A sum of squares for free fermions on a graph of seven sites and ten bonds

The c are fermion operators, and n = c†c. There are N particles. Enclose the lowest eigenvalue E₀ of
  (a) H = n₂ + 2n₃ + n₇ − (2c†₁c₂ + 2c†₁c₃ + 2c†₂c₃ + 2c†₂c₄ + 2c†₃c₄ + 2c†₃c₅ + 2c†₃c₆ + 2c†₃c₇ + 2c†₅c₇ + 2c†₆c₇ + h.c.); N = 4
  (b) H = −n₂ − n₇ − (c†₁c₂ + 2c†₁c₃ − c†₂c₃ + c†₂c₄ + 2c†₃c₄ + 2c†₃c₅ + 2c†₃c₆ − c†₃c₇ + c†₅c₇ + c†₆c₇ + h.c.); N = 2

Bounds are rounded outwards (lower ones down, upper ones up). Unless stated otherwise, percentages come from the rounded numbers as printed.

(a) The aim is to write the energy as a constant plus squares A†A, whose means cannot be negative. H is unchanged by complex conjugation and the site permutations (1 5 4 6)(2 7) and (1 4). Average the ground state over the group that these generate, and write ≃ between operators that then have equal means. Then H ≃ 2n₂ + 2n₃ − 16c†₁c₂ − 16c†₁c₃ − 8c†₂c₃. Take
  A₁ = c₁ − 8c₃ + c₄ + 2c₅ + c₆
    A₁†A₁ = n₁ + 64n₃ + n₄ + 4n₅ + n₆ − (8c†₁c₃ − c†₁c₄ − 2c†₁c₅ − c†₁c₆ + 8c†₃c₄ + 16c†₃c₅ + 8c†₃c₆ − 2c†₄c₅ − c†₄c₆ − 2c†₅c₆ + h.c.) ≃ 7n₁ + 64n₃ − 80c†₁c₃ + 6c†₁c₄ + 12c†₁c₅
  A₂ = 5c†₃ + 10c†₅ + 6c†₇
    A₂†A₂ = 161 − 25n₃ − 100n₅ − 36n₇ − (50c†₃c₅ + 30c†₃c₇ + 60c†₅c₇ + h.c.) ≃ 161 − 100n₁ − 36n₂ − 25n₃ − 120c†₁c₂ − 100c†₁c₃ − 60c†₂c₃
  (Σn − 4) ≃ −4 + 4n₁ + 2n₂ + n₃, whose mean is 0
Let W = A₁†A₁ + 4A₂†A₂ + 99(Σn − 4), and compare it with the energy term by term:
operator | coefficient in W | in 30H
c†₁c₂ | 4·(−120) = −480 | −480
c†₁c₃ | −80 + 4·(−100) = −480 | −480
c†₂c₃ | 4·(−60) = −240 | −240
n₂ | 4·(−36) + 99·2 = 54 | 60
n₃ | 64 + 4·(−25) + 99 = 63 | 60
n₁ | 7 + 4·(−100) + 99·4 = 3 | 0
c†₁c₄ | 6 | 0
c†₁c₅ | 12 | 0
1 | 4·161 + 99·(−4) = 248 | 0
So 30H ≃ W − 248 − 3n₁ + 6n₂ − 3n₃ − 6c†₁c₄ − 12c†₁c₅. As ⟨W⟩ ≥ 0 and products of n's have means in [0, 1] and the other terms in [−½, ½], E₀ ≥ (−248 − 3 − 3 − 3 − 6)/30 = −263/30 ≥ −8.7667.

For an upper bound, fill the orthogonal orbitals (0, 0, 0, 0, −1, 1, 0), (−1, 0, 0, 1, 0, 0, 0), (2, 2, 3, 2, 2, 2, 2) and (1, 1, 0, 1, −1, −1, −1). Then γᵢⱼ = ⟨c†ᵢcⱼ⟩ is the sum of vᵢvⱼ/|v|² over the orbitals v, so γ₁₁ = γ₄₄ = γ₅₅ = γ₆₆ = 26/33, γ₂₂ = γ₇₇ = γ₁₂ = γ₂₄ = γ₅₇ = γ₆₇ = 19/66, γ₃₃ = 3/11, γ₁₃ = γ₂₃ = γ₃₄ = γ₃₅ = γ₃₆ = γ₃₇ = 2/11. This gives −16·(19/66) − 24·(2/11) = −296/33 from the hopping and 2·(19/66) + 2·(3/11) = 37/33 from the site terms. So ⟨H⟩ = −259/33 ≤ −7.8484.

Hence −8.7667 ≤ E₀ ≤ −7.8484, a gap of 10% of the energy that the trial state gains by hopping (8.970). Numerically (uncertified) E₀ ≈ −7.9133, so the lower bound has 93% of the slack. Of the unrounded lower bound's slack in the ground state, in shares rounded to add up, the squares in turn hold 31%, 7%, and the leftover terms 62%.

(b) Average as before. Then H ≃ −2n₂ − 8c†₁c₂ − 16c†₁c₃ + 4c†₂c₃. Take
  A₁ = 12c₃ − 2c₄ − 20c₅ − c₆ + 9c₇
    A₁†A₁ = 144n₃ + 4n₄ + 400n₅ + n₆ + 81n₇ − (24c†₃c₄ + 240c†₃c₅ + 12c†₃c₆ − 108c†₃c₇ − 40c†₄c₅ − 2c†₄c₆ + 18c†₄c₇ − 20c†₅c₆ + 180c†₅c₇ + 9c†₆c₇ + h.c.) ≃ 405n₁ + 81n₂ + 144n₃ − 378c†₁c₂ − 552c†₁c₃ + 40c†₁c₄ + 84c†₁c₅ − 36c†₁c₇ + 216c†₂c₃
  A₂ = 2c₂ − 2c₃ + 3c₆
    A₂†A₂ = 4n₂ + 4n₃ + 9n₆ − (4c†₂c₃ − 6c†₂c₆ + 6c†₃c₆ + h.c.) ≃ 9n₁ + 4n₂ + 4n₃ − 12c†₁c₃ + 12c†₁c₇ − 8c†₂c₃
  A₃ = 2c†₁ + 5c†₃ + 2c†₄ + 3c†₅ + 2c†₆
    A₃†A₃ = 46 − 4n₁ − 25n₃ − 4n₄ − 9n₅ − 4n₆ − (10c†₁c₃ + 4c†₁c₄ + 6c†₁c₅ + 4c†₁c₆ + 10c†₃c₄ + 15c†₃c₅ + 10c†₃c₆ + 6c†₄c₅ + 4c†₄c₆ + 6c†₅c₆ + h.c.) ≃ 46 − 21n₁ − 25n₃ − 90c†₁c₃ − 20c†₁c₄ − 40c†₁c₅
  (Σn − 2) ≃ −2 + 4n₁ + 2n₂ + n₃, whose mean is 0
Let W = A₁†A₁ + 3A₂†A₂ + 2A₃†A₃ − 98(Σn − 2):
operator | in W | in 48H
c†₁c₂ | −378 | −384
c†₁c₃ | −552 + 3·(−12) + 2·(−90) = −768 | −768
c†₂c₃ | 216 + 3·(−8) = 192 | 192
n₂ | 81 + 3·4 − 98·2 = −103 | −96
n₃ | 144 + 3·4 + 2·(−25) − 98 = 8 | 0
n₁ | 405 + 3·9 + 2·(−21) − 98·4 = −2 | 0
c†₁c₅ | 84 + 2·(−40) = 4 | 0
c†₁c₇ | −36 + 3·12 = 0 | 0
c†₁c₄ | 40 + 2·(−20) = 0 | 0
1 | 2·46 − 98·(−2) = 288 | 0
So 48H ≃ W − 288 + 2n₁ + 7n₂ − 8n₃ − 6c†₁c₂ − 4c†₁c₅. Thus E₀ ≥ (−288 − 8 − 3 − 2)/48 = −301/48 ≥ −6.2709.

For an upper bound, fill the orthogonal orbitals (−1, −2, 0, −1, 1, 1, 2) and (1, 0, 2, 1, 1, 1, 0). Then γ₁₁ = γ₄₄ = γ₅₅ = γ₆₆ = 5/24, γ₂₂ = γ₇₇ = 1/3, γ₃₃ = 1/2, γ₁₂ = γ₂₄ = γ₅₇ = γ₆₇ = 1/6, γ₁₃ = γ₃₄ = γ₃₅ = γ₃₆ = 1/4, γ₂₃ = γ₃₇ = 0. This gives −8·(1/6) − 16·(1/4) = −16/3 from the hopping and −2·(1/3) = −2/3 from the site terms. So ⟨H⟩ = −6.

Hence −6.2709 ≤ E₀ ≤ −6, a gap of 5.1% of the energy that the trial state gains by hopping (5.333). Numerically E₀ ≈ −6.0000, so the lower bound has all of the slack. The squares hold 2%, 5%, 12%, and the leftover terms 81%.